Frustrating spins 5/2 on a 6-site fragment of the triangular lattice

All 6 sites have spin s = 5/2. H = Σ J Sᵢ·Sⱼ over 7 bonds:
J = 2 on 1–2, 4–5
J = 1 on 1–5, 2–3, 2–6, 5–6
J = x on 1–6
As x rises from 0, bound the first point x* at which the ground state's total spin changes.

Bounds are rounded outwards (lower ones down, upper ones up), and the intercepts and slopes of the states' lines are rounded up. Percentages come from the printed bounds.

Write H = A + xB. For x ≤ 0, Lieb–Mattis applies to the sublattices {1,3,4,6} and {2,5}, of spins 4×5/2 = 10 and 2×5/2 = 5, so S = 5. Let E be the lowest energy with S = 5, and F that of the other 15 sectors. Certified diagonalization (0.4 s) gives, at x = 0:
S | multiplets | energy ≥ | slope ⟨B⟩ ≤
1 | 315 | −47.647 | 5.778
2 | 475 | −49.938 | 5.859
3 | 575 | −52.263 | 5.971
4 | 609 | −54.580 | 6.084
5 | 581 | −56.860 | 6.183
6 | 505 | −51.037 | 6.152
7 | 405 | −44.203 | 6.112
8 | 300 | −36.340 | 6.068
The 8 sectors left out have energy ≥ −45.451.

Split B into solvable pieces:
  S₁·S₆ ≥ −(5/2)×(5/2 + 1) = −8.75
So B ≥ −8.75. By Weyl, F ≥ −54.58 − 8.75x while E's state at x = 0 gives E ≤ −56.859 + 6.183x, so x* ≥ 2.279/14.933 ≥ 0.152.

E and F are concave, so they lie above their chords and below their states' lines ⟨A⟩ + x⟨B⟩. The spin holds while one of E's lines is under F's chords, and has changed once one of F's lines is under E's chords. A coarse scan first finds the spin changed at x = 1.5, so start there.
x = 1.5: E ≥ −47.758 with line −56.352 + 5.731x, and F ≥ −49.577 (S = 3) with line −45.592 − 2.655x.
  −56.859 + 6.183x minus F's chord is −2.279 at 0 and 1.9925 at 1.5, so x* ≥ 1.5×2.279/4.2715 ≥ 0.80.
  −45.592 − 2.655x minus E's chord is 11.268 at 0 and −1.8165 at 1.5, so x* ≤ 1.5×11.268/13.0845 ≤ 1.30.
x = 1: E ≥ −50.724 with line −56.777 + 6.054x, and F ≥ −49.94 (S = 4) with line −51.498 + 1.56x.
  [0, 1] is safe: at worst, at 1, −50.723 < −49.940.
  −56.777 + 6.054x minus F's chord is −0.783 at 1 and 1.881 at 1.5, so x* ≥ 1 + 0.5×0.783/2.664 ≥ 1.146.
  −51.498 + 1.56x minus E's chord is 0.786 at 1 and −1.4 at 1.5, so x* ≤ 1 + 0.5×0.786/2.186 ≤ 1.180.
x = 1.2: E ≥ −49.521 with line −56.694 + 5.979x, and F ≥ −49.672 (S = 4) with line −51.078 + 1.173x.
  −56.694 + 5.979x minus F's chord is −0.775 at 1 and 0.1528 at 1.2, so x* ≥ 1 + 0.2×0.775/0.9278 ≥ 1.1670.
  −51.078 + 1.173x minus E's chord is 0.819 at 1 and −0.1494 at 1.2, so x* ≤ 1 + 0.2×0.819/0.9684 ≤ 1.1692.

So 1.1670 ≤ x* ≤ 1.1692. The width is 0.19% of the lower end, and Weyl's bound reached 13% of that end. To first order in x, S = 2 would cross at (−49.938 + 56.86)/(6.183 − 5.859) ≈ 21.4. Classical spins start to cant near 1.17. Further diagonalization finds a ground state with S = 4 at x = 1.18; S = 3 at x = 1.5; S = 2 at x = 2; S = 1 at x = 3; S = 0 at x = 5 and 10.